The ground-state spin of Cr₁₂Ni₄ as a ring of 16 with second-neighbour bonds

Sites 1, 5, 9, 13 are Ni²⁺ (s = 1); sites 2, 3, 4, 6, 7, 8, 10, 11, 12, 14, 15, 16 are Cr³⁺ (s = 3/2). H = Σ J Sᵢ·Sⱼ over 32 bonds (model values, cm⁻¹):
J = 16 on 2–4, 2–16, 4–6, 6–8, 8–10, 10–12, 12–14, 14–16
J = 8 on 1–3, 1–15, 2–3, 3–4, 3–5, 5–7, 6–7, 7–8, 7–9, 9–11, 10–11, 11–12, 11–13, 13–15, 14–15, 15–16
J = −4 on 1–2, 1–16, 4–5, 5–6, 8–9, 9–10, 12–13, 13–14
Without diagonalizing, which total spin from 0 to 22 has the least energy E(S)? M is the total Sᶻ.

Bounds are rounded outwards (lower ones down, upper ones up). Differences and the percentage come from the printed bounds.

Lieb–Mattis fails on the loop 1–2–16–1, with its 1 antiferromagnetic bond. A best collinear state turns 2, 3, 6, 7, 10, 11, 14, 15 down and frustrates 1–2, 2–3, 5–6, 6–7, 9–10, 10–11, 13–14, 14–15, for an energy −576 + 2×96 = −384 and |M| = 2. A matrix-product state certifies E(0) ≤ −503.49. Any sector with a lower bound above that is out.

Split H − 40M into solvable pieces and their symmetry images, whose minima add up to a lower bound. S(A) sums the spins on the sites A, and a ⊗ b → c gives the sizes of two spins and of their sum. M′ is a piece's own M:
  −4 S₁·S₂ is least at 1 ⊗ 3/2 → 5/2: 4×(−1.5) = −6; likewise S₁·S₁₆, S₄·S₅, S₅·S₆, S₈·S₉, S₉·S₁₀, S₁₂·S₁₃ and S₁₃·S₁₄
  6 S₂·S₄ − 6M′ is least at 3/2 ⊗ 3/2 → 0: 6×(−3.75) − 6×0 = −22.5; likewise S₆·S₈, S₁₀·S₁₂ and S₁₄·S₁₆
  14 S₂·S₁₆ − 14M′ is least at 3/2 ⊗ 3/2 → 0: 14×(−3.75) − 14×0 = −52.5; likewise S₄·S₆, S₈·S₁₀ and S₁₂·S₁₄
  S₂·S(4,16) is least at 3/2 ⊗ 3 → 3/2: −6 [8 images]
  8 S₃·S(1,5) − 20M′ is least at 3/2 ⊗ 2 → 3/2: 8×(−3) − 20×(3/2) = −54; likewise S₇·S(5,9), S₁₁·S(9,13) and S₁₅·S(1,13)
  4 S(2,3,4)² − 20M′ is least at spin 3/2: 4×3.75 − 20×(3/2) = −15; likewise S(6,7,8)², S(10,11,12)² and S(14,15,16)²
Bonds in several pieces get their full J: 8 + 6 + 2×1 = 16 on 2–4; 14 + 2×1 = 16 on 2–16 (and bonds equivalent by symmetry). The pieces' fields total 2×20 = 40 on 1, 3, 5, 7, 9, 11, 13, 15; 20 + 14 + 6 = 40 on 2, 4, 6, 8, 10, 12, 14, 16. Subtract the squares' s(s+1) terms, 180. The sum is −8×6 − 4×22.5 − 4×52.5 − 8×6 − 4×54 − 4×15 − 180 = −852, so at M = S, E(S) ≥ −852 + 40S. That reaches −503.49 at S ≈ 8.71, and excludes S ≥ 9.

A moment bound minimizes ⟨H⟩ requiring only ⟨O†O⟩ ≥ 0 for spin polynomials O of a given degree (at degree 3, scalars and vectors on connected sites), and that S² acts as S(S+1) in the moments used. Optimality adds two facts about a sector's lowest state: ⟨[H, Sᵢ·Sⱼ×Sₖ]⟩ = 0, and ⟨[O, [H, O]]⟩ ≥ 0 for O = Σ c Sᵢ·Sⱼ. Certified bounds on E(S) (costs are for S = 0), with a dash where one wasn't run:
S | multiplets | degree 1 (20 moments, <0.1 s) ≥ | degree 2 (986, 4 s) ≥ | + optimality (986, 5 s) ≥ | + degree 3 (4941, 66 s) ≥ | trial ≤
0 | 3,404,244 | −682.00 | −515.13 | −513.19 | −507.67 | −503.49
1 | 9,691,980 | −680.91 | −513.37 | −511.52 | −506.74 | −502.93
2 | 1.5×10⁷ | −674.73 | −507.02 | −505.23 | −500.69 | –
3 | 1.7×10⁷ | −665.46 | −497.18 | – | – | –
4 | 1.8×10⁷ | −653.10 | −483.86 | – | – | –
5 | 1.7×10⁷ | −637.64 | −467.09 | – | – | –
6 | 1.4×10⁷ | −619.10 | −446.87 | – | – | –
7 | 1.1×10⁷ | −597.46 | −423.20 | – | – | –
8 | 8,338,632 | −572.73 | −396.08 | – | – | –
The spins not listed are already excluded.

Degree 1 removes none; degree 2 removes S = 3 to 8; optimality removes none; degree 3 removes S = 2. E(0) is enclosed to 4.18 cm⁻¹ (0.83% of 503.49). The bounds don't decide between S = 0 and 1. The trial energy for S = 1 is 0.56 cm⁻¹ above that for 0, and E(1) is enclosed to 3.81. The collinear 2 is ruled out.

Uncertified, symmetrized ⟨Sᵢ·Sⱼ⟩ at S = 0 in the last relaxation (trial state in brackets), for one bond of each symmetry class: 0.23 (0.24) on 1–2, −1.90 (−1.91) on 1–3, −0.63 (−0.57) on 2–3, −2.58 (−2.60) on 2–4, −2.71 (−2.67) on 2–16.